Classical spins with Kitaev and single-ion terms on the triangular lattice, with J₁, K₁, J₂ and A

The infinite triangular lattice consists of the integer points (x, y), with metric R² = x² + xy + y². Each site has a classical unit vector S in three dimensions, and each pair of class 1 has the energy J₁ S·S′ + K₁ S_γS′_γ and each pair of class 2 has the energy J₂ S·S′. For the separation (x, y) from S to S′, n is the shortest integer vector along (x + y, −x, −y), and γ is the axis on which n vanishes. Each site adds A(S_x + S_y + S_z)².

class | R² | example | pairs per site
1 | 1 | (0,0) to (1,0) | 3
2 | 3 | (0,0) to (1,1) | 3

Bound the ground-state energy per site, E₀, for (J₁, K₁, J₂, A) = (−1, 6, −2, 3), (−5, 3, 1, 1), (−4, −4, 3, −1) and (2, −5, 2, 2).

Decimal bounds are rounded outwards (lower ones down, upper ones up). Gaps come from the printed bounds.

The Luttinger–Tisza method relaxes |S| = 1 on every site to ⟨|S|²⟩ = 1 on average. The energy is then a quadratic form in Fourier modes, so E₀ ≥ min λ(k), where λ is the lowest eigenvalue of Λ = ½ Σ M e^(ik·r), summed over the separations r, with M the matrix of a bond S·MS′ (and twice the single-ion matrix at r = 0). Here k·r = ux + vy. The nonzero upper entries are
Λ(x,x) = J₁(cos u + cos(u−v) + cos v) + K₁ cos(u−v) + J₂(cos(2u−v) + cos(u+v) + cos(u−2v)) + A
Λ(x,y) = Λ(x,z) = Λ(y,z) = A
Λ(y,y) = J₁(cos u + cos(u−v) + cos v) + K₁ cos v + J₂(cos(2u−v) + cos(u+v) + cos(u−2v)) + A
Λ(z,z) = J₁(cos u + cos(u−v) + cos v) + K₁ cos u + J₂(cos(2u−v) + cos(u+v) + cos(u−2v)) + A

Symmetric points of the zone, with some exact eigenvalues, are:
k₁ = (0°, 0°): 3J₁ + K₁ + 3J₂ (×2), 3J₁ + K₁ + 3J₂ + 3A
k₂ = (180°, 0°): −J₁ − K₁ − J₂, and two more
k₃ = (−120°, 120°): (6J₂ − 3J₁ − K₁)/2 (×2), (6J₂ + 6A − 3J₁ − K₁)/2

For (−1, 6, −2, 3), the largest singular value of M is 5 in class 1 and 2 in class 2, and the single-ion term is at least 0, so term by term E₀ ≥ −3·5 − 3·2 = −21.
In floating point, λ = −3, −3, −15/2 at the symmetric points. The least found is −7.9133, at k = (−111.1°, 111.1°). A grid of N steps along each reciprocal period misses at most B(2π/N)²/8, where B sums bounds on Λ's second derivatives in those phases. With B = 36, the grids N = 8, 64, 8192 (refined only where needed, in interval arithmetic) have the least λ = −7.6569, −7.9033, −7.9133, and so prove E₀ ≥ −10.5, −7.947, −7.9134, in 0.1 s. The eigenvector there is linearly polarized.
Noncoplanar spins, optimized in the 35-site cell with periods (1,1), (−17,18) (directions not listed), have energies per site, coupling by coupling, of (1.32433, −3.14432, −5.76540, 0.03291) and E ≤ −7.5524. So −7.9134 ≤ E₀ ≤ −7.5524. Relative to the size of the upper bound, the gaps were 178% (terms) and 4.8% (Luttinger–Tisza).

For (−5, 3, 1, 1), the largest singular value of M is 5 in class 1 and 1 in class 2, and the single-ion term is at least 0, so term by term E₀ ≥ −3·5 − 3·1 = −18.
Here λ = −9, 1, 9 at the symmetric points. The least found is −9, at k₁. With B = 32, the grids N = 8, 64, 8192 each have the least λ = −9, and so prove E₀ ≥ −11.5, −9.039, −9.0001.
Parallel spins along (0,1,−1) have energies (−15, 3, 3, 0) and E = −9. So −9.0001 ≤ E₀ ≤ −9. The gaps were 100% (terms) and 0.0011% (Luttinger–Tisza, all from the grid and rounding).

For (−4, −4, 3, −1), the largest singular value of M is 8 in class 1 and 3 in class 2, and the single-ion term is at least −3, so term by term E₀ ≥ −3·8 − 3·3 − 3 = −36.
Here λ = −10, −4.2749, 14 at the symmetric points. The least found is −12.8582, at k = (76.4°, 0°). With B = 60, the grids N = 8, 64, 8192 have the least λ = −12.5616, −12.8497, −12.85819, and so prove E₀ ≥ −17.2, −12.922, −12.8582. The eigenvector there is linearly polarized.
Collinear spins with periods (1,0), (−2,4), pointing along [522,522,1859] at (0,0), (0,1); [−522,−522,−1859] at (0,2), (0,3), have energies (−4, −3.4551, −3, −2.1064) and E ≤ −12.5615. So −12.8582 ≤ E₀ ≤ −12.5615. The gaps were 187% (terms) and 2.4% (Luttinger–Tisza).

For (2, −5, 2, 2), the largest singular value of M is 3 in class 1 and 2 in class 2, and the single-ion term is at least 0, so term by term E₀ ≥ −3·3 − 3·2 = −15.
Here λ = 7, −7.6332, 11/2 at the symmetric points. The least found is −7.6369, at k = (165.8°, 0°). With B = 34, the grids N = 8, 64, 8192 have the least λ = −7.6332, −7.6364, −7.63689, and so prove E₀ ≥ −10.3, −7.678, −7.6369, in 0.1 s.
Collinear spins with periods (1,0), (−1,2), pointing along [−309,−309,1952] at (0,0); [309,309,−1952] at (0,1), have energies (−2, −4.5227, −2, 0.8895) and E ≤ −7.6332. So −7.6369 ≤ E₀ ≤ −7.6332. The gaps were 97% (terms) and 0.048% (Luttinger–Tisza).